Frustrating spins 2 on a doubly bridged pair of triangles

All 6 sites have spin s = 2. H = Σ J Sᵢ·Sⱼ over 8 bonds:
J = 2 on 3–4
J = 1 on 1–3, 2–3, 4–6, 5–6
J = x on 1–2, 2–5, 4–5
As x rises from 0, bound the first point x* at which the ground state's total spin changes.

Bounds are rounded outwards (lower ones down, upper ones up), and the intercepts and slopes of the states' lines are rounded up. Percentages come from the printed bounds.

Write H = A + xB. For x ≤ 0, Lieb–Mattis applies to the sublattices {1,2,4,5} and {3,6}, of spins 4×2 = 8 and 2×2 = 4, so S = 4. Let E be the lowest energy with S = 4, and F that of the other 12 sectors. Certified diagonalization (<0.1 s) gives, at x = 0:
S | multiplets | energy ≥ | slope ⟨B⟩ ≤
0 | 65 | −21.961 | −3.807
1 | 180 | −23.777 | −1.137
2 | 260 | −25.642 | 2.577
3 | 295 | −27.096 | 6.463
4 | 285 | −28.303 | 11.254
5 | 240 | −25.680 | 11.150
6 | 180 | −22.225 | 11.180
7 | 120 | −17.873 | 11.221
The 5 sectors left out have energy ≥ −12.559.

Split B into solvable pieces, with S(…) summing spins:
  S₅·S(2,4) ≥ −2×(4 + 1) = −10
  S₁·S₂ ≥ −2×(2 + 1) = −6
So B ≥ −10 − 6 = −16. By Weyl, F ≥ −27.096 − 16x while E's state at x = 0 gives E ≤ −28.302 + 11.254x, so x* ≥ 1.206/27.254 ≥ 0.0442.

E and F are concave, so they lie above their chords and below their states' lines ⟨A⟩ + x⟨B⟩. The spin holds while one of E's lines is under F's chords, and has changed once one of F's lines is under E's chords. A coarse scan first finds the spin changed at x = 0.5, so start there.
x = 0.5: E ≥ −23.442 with line −25.04 + 3.198x, and F ≥ −26.118 (S = 1) with line −23.13 − 5.974x.
  −28.302 + 11.254x minus F's chord is −1.206 at 0 and 3.443 at 0.5, so x* ≥ 0.5×1.206/4.649 ≥ 0.12.
  −23.13 − 5.974x minus E's chord is 5.173 at 0 and −2.675 at 0.5, so x* ≤ 0.5×5.173/7.848 ≤ 0.33.
x = 0.2: E ≥ −26.089 with line −28.25 + 10.811x, and F ≥ −26.026 (S = 3) with line −26.912 + 4.434x.
  [0, 0.2] is safe: at worst, at 0.2, −26.087 < −26.026.
  −28.25 + 10.811x minus F's chord is −0.0618 at 0.2 and 3.2735 at 0.5, so x* ≥ 0.2 + 0.3×0.0618/3.3353 ≥ 0.2055.
  −26.912 + 4.434x minus E's chord is 0.0638 at 0.2 and −1.253 at 0.5, so x* ≤ 0.2 + 0.3×0.0638/1.3168 ≤ 0.2146.
x = 0.22: E ≥ −25.8728 with line −28.2336 + 10.7311x, and F ≥ −25.9382 (S = 3) with line −26.88 + 4.2816x.
  −28.2336 + 10.7311x minus F's chord is −0.06138 at 0.2 and 0.065442 at 0.22, so x* ≥ 0.2 + 0.02×0.06138/0.126822 ≥ 0.2096.
  −26.88 + 4.2816x minus E's chord is 0.06532 at 0.2 and −0.065248 at 0.22, so x* ≤ 0.2 + 0.02×0.06532/0.130568 ≤ 0.2101.

So 0.2096 ≤ x* ≤ 0.2101. The width is 0.24% of the lower end, and Weyl's bound reached 21% of that end. To first order in x, S = 3 would cross at (−27.096 + 28.303)/(11.254 − 6.463) ≈ 0.252. Classical spins start to cant near 0.196. Further diagonalization finds a ground state with S = 3 at x = 0.211; S = 1 at x = 0.5; S = 0 at x = 1 and 1.5; S = 1 at x = 2; S = 2 at x = 3 and 5; S = 3 at x = 10.